Spin conditions in density-matrix bounds: SNO⁻ with O–N–S at 165°, (6e, 6o)

The model geometry is Cs, with these bond lengths in Å: N–O 1.22; N–S 1.72. Angle: S–N–O 118°. From there the angle O–N–S is set to 165°. H is the Coulomb Hamiltonian of 6 electrons in the 6 natural orbitals of a CASSCF/cc-pVDZ solution, averaged equally over ³A′ and ¹A′, with 13 inner orbitals (11 a′, 2 a″) kept full. This finite model is defined by its integrals in double precision, and its lower bounds say nothing about the continuum.

Orbitals (Cs labels; main atomic weights):
1 (a′): σ(N–O); O 2p 54%, N 2p 36%
2 (a′): σ(N–S); N 2p 56%, S 3p 37%
3 (a″): mixed π; S 3p 73%, O 2p 24%
4 (a″): π*(N–O, N–S); N 2p 52%, O 2p 26%
5 (a′): σ*(N–S); S 3p 44%, N 2s 20%, N 2p 18%
6 (a′): σ*(N–O); N 2p 41%, O 2p 29%

The determinant Φ with occupations |221100⟩ and unpaired spins up lies at −526.5534 hartree. E is H's lowest triplet eigenvalue, in millihartree (mEh) from there, and −E will be called the correlation energy. How much does each way of imposing the spin tighten the lower bound, and can the bounds order the triplet and the singlet of this H?

Energy bounds are rounded outwards (lower ones down, upper ones up), unless marked ≈. The gaps and percentages that follow come from the printed numbers.

⟨H⟩ is linear in the one- and two-electron density matrices (the moments), so its minimum under conditions that every state obeys is a lower bound, here certified in interval arithmetic. The minimizing moments are called the optimum. With annihilators a, occupations n = a†a and their total N, ⟨B†B⟩ ≥ 0 for any linear combination B of monomials aa (D), a†a† (Q) or a†a (G). For aaa (T1) or a†aa (T2), the three-electron terms cancel in ⟨B†B + BB†⟩ ≥ 0. T2′ is ⟨B†B + CC†⟩ ≥ 0, where C is of type a†aa and B adds single annihilators to it.

Full CI (93 ³A′ functions) gives a state Ψ with the leading weights |221100⟩ 0.947, |201120⟩ 0.026, |211110⟩ 0.011, |021102⟩ 0.0048, |212010⟩ 0.0039, |021111⟩ 0.0026 and occupations 1.980, 1.929, 1.004, 0.996, 0.075, 0.016. Ψ proves E ≤ −57.395 and is numerically exact, so a lower bound's gap to that is its own slack. The lowest singlet (¹A′, led by |222000⟩ 0.926, |220200⟩ 0.018) is at most −192.242, the lowest quintet (⁵A′, led by |211110⟩ 0.982, |011112⟩ 0.0058) is at most 186.8 and the lowest septet (⁷A′, led by |111111⟩ 1.00) is at most 1164.3.

With only ⟨X(N − 6)⟩ = 0, for X = 1 or a†a, every spin is admitted, so the singlet caps the bound at −192.242. ⟨X(S_z − 1)⟩ = 0 admits every S ≥ 1. ⟨S²⟩ = 2 on spin-averaged moments admits mixtures, such as 2/3 singlet and 1/3 quintet (2/3×0 + 1/3×6 = 2). Those trial states give 2/3×(−192.242) + 1/3×186.8 ≈ −65.9, which is below E and caps that bound. One can also fix ⟨S²⟩ together with any S_z of the triplet. In the top component, S_z = 1, which is Ψ's and has 4 ↑ and 2 ↓ electrons, ⟨S₋S₊⟩ = 2 − 1×2 = 0, so ⟨XS₊⟩ = 0 as well.

Lower bounds on E, with gaps over the correlation energy:
imposed | moments | DQG | DQG+T1 | DQG+T1+T2′ | seconds | ⟨S²⟩ at DQG
no spin | 204 | −200.4 (249%) | −195.5 (241%) | −193.0 (236%) | 0.04/0.07/0.5 | 0.00
S², averaged | 204 | −89.0 (55%) | −71.60 (25%) | −69.38 (21%) | 0.05/0.09/0.5 | 2.00
S_z = 1 alone | 500 | −59.006 (2.8%) | −57.637 (0.42%) | −57.411 (0.028%) | 0.2/0.4/2.4 | 2.00
S², S_z = 0 | 500 | −89.0 (55%) | −71.54 (25%) | −69.31 (21%) | 0.2/0.4/1.6 | 2.00
S², S_z = 1, S₊ | 500 | −58.968 (2.7%) | −57.633 (0.41%) | −57.410 (0.026%) | 0.2/0.4/2.1 | 2.00

The top component closes 95% of the averaged DQG gap. In a true triplet, the projection theorem gives that component's n↑, n↓ = n/2 ± 1/2 ⟨s·S⟩ for an orbital with occupation n and spin s. At the DQG optima (uncertified):
orbital | n↑, n↓ in Ψ | top component | averaged n | averaged ⟨s·S⟩ | implied n↑, n↓
1 | 0.990, 0.990 | 0.990, 0.990 | 1.966 | 0.020 | 0.993, 0.973
2 | 0.968, 0.961 | 0.968, 0.958 | 1.706 | 0.323 | 1.015, 0.692
3 | 0.999, 0.005 | 0.999, 0.007 | 1.454 | 0.667 | 1.061, 0.394
4 | 0.995, 0.002 | 0.993, 0.002 | 0.569 | 0.683 | 0.626, −0.057
5 | 0.040, 0.035 | 0.042, 0.035 | 0.278 | 0.288 | 0.283, −0.005
6 | 0.008, 0.008 | 0.009, 0.008 | 0.027 | 0.018 | 0.023, 0.005
No triplet has n₂↑ = 1.015, n₃↑ = 1.061, n₄↓ = −0.057 or n₅↓ = −0.005.

Even in the top component, the DQG optimum violates T1, for example on orbitals 2 [σ(N–S)], 5 [σ*(N–S)] and 6 [σ*(N–O)]. Take B₁ = a₆↑a₅↓a₅↑ and B₂ = a₆↑a₅↑a₂↓ (braces are anticommutators).
rounded mean of | Ψ | DQG
{B₁†, B₁} = n₅↑n₅↓n₆↑ + (1−n₅↑)(1−n₅↓)(1−n₆↑) = 1 − n₅↑ − n₅↓ − n₆↑ + n₅↑n₅↓ + n₅↑n₆↑ + n₅↓n₆↑ | 0.9475 | 0.9475
{B₂†, B₂} = n₂↓n₅↑n₆↑ + (1−n₂↓)(1−n₅↑)(1−n₆↑) | 0.0058 | 0.0046
{B₁†, B₂} = −[n₅↑n₆↑ − (1−n₅↑)(1−n₆↑)]a†₅↓a₂↓ = (1 − n₅↑ − n₆↑)a†₅↓a₂↓ | 0.0710 | 0.0715
In the last column the cross term's size exceeds the Cauchy–Schwarz limit √(0.9475×0.0046) = 0.0660. For B = B₁ − 11B₂, ⟨B†B + BB†⟩ = 0.9475 + 121×0.0046 − 22×0.0715 = −0.0689, against 0.0873 in Ψ. Alone, this 2×2 block gives E ≥ −58.962, closing 0.4% of the gap.

There too, the DQG optimum violates T2, for example on orbitals 2 [σ(N–S)], 5 [σ*(N–S)] and 6 [σ*(N–O)]. Take B₁ = a†₂↓a₆↑a₅↑ and B₂ = a†₅↓a₆↑a₅↑.
rounded mean of | Ψ | DQG
{B₁†, B₁} = (1−n₂↓)n₅↑n₆↑ + n₂↓(1−n₅↑)(1−n₆↑) = n₂↓ − n₂↓n₅↑ − n₂↓n₆↑ + n₅↑n₆↑ | 0.9475 | 0.9479
{B₂†, B₂} = n₅↑(1−n₅↓)n₆↑ + (1−n₅↑)n₅↓(1−n₆↑) | 0.0058 | 0.0050
{B₁†, B₂} = −[n₅↑n₆↑ − (1−n₅↑)(1−n₆↑)]a†₅↓a₂↓ = (1 − n₅↑ − n₆↑)a†₅↓a₂↓ | 0.0710 | 0.0715
In the last column the cross term's size exceeds the Cauchy–Schwarz limit √(0.9479×0.0050) = 0.0688. For B = B₁ − 12B₂, ⟨B†B + BB†⟩ = 0.9479 + 144×0.0050 − 24×0.0715 = −0.0481, against 0.0787 in Ψ. Alone, this 2×2 block gives E ≥ −58.965, closing 0.2% of the gap.

With averaged moments, the DQG optimum violates T1, for example on orbitals 2 [σ(N–S)], 3 [mixed π] and 5 [σ*(N–S)]. Take B₁ = a₅↓a₃↑a₂↑ and B₂ = a₅↑a₃↓a₂↑.
rounded mean of | averaged Ψ | DQG
{B₁†, B₁} = n₂↑n₃↑n₅↓ + (1−n₂↑)(1−n₃↑)(1−n₅↓) = 1 − n₂↑ − n₃↑ − n₅↓ + n₂↑n₃↑ + n₂↑n₅↓ + n₃↑n₅↓ | 0.007 | 0.036
{B₂†, B₂} = n₂↑n₃↓n₅↑ + (1−n₂↑)(1−n₃↓)(1−n₅↑) | 0.003 | 0.011
{B₁†, B₂} = [n₂↑ + (1−n₂↑)]a†₃↑a†₅↓a₅↑a₃↓ = a†₃↑a†₅↓a₅↑a₃↓ | 0.001 | 0.044
In the last column the cross term's size exceeds the Cauchy–Schwarz limit √(0.036×0.011) = 0.020. For B = B₁ − B₂, ⟨B†B + BB†⟩ = 0.036 + 0.011 − 2×0.044 = −0.041, against 0.008 in the averaged Ψ.

The singlet is bounded with averaged moments and ⟨S²⟩ = 0. With the top component's bounds and the two trial energies, that encloses its height above the triplet.
conditions | singlet ≥ | at least | at most
DQG | −200.17 | −200.17 − (−57.395) = −142.775 | −192.242 − (−58.968) = −133.274
DQG+T1 | −195.40 | −195.40 − (−57.395) = −138.005 | −192.242 − (−57.633) = −134.609
DQG+T1+T2′ | −192.908 | −192.908 − (−57.395) = −135.513 | −192.242 − (−57.410) = −134.832
DQG proves that the singlet is the lower of the two in these orbitals, and the last rung pins the splitting to a width of 0.681, or 0.51% of the trial energies' difference.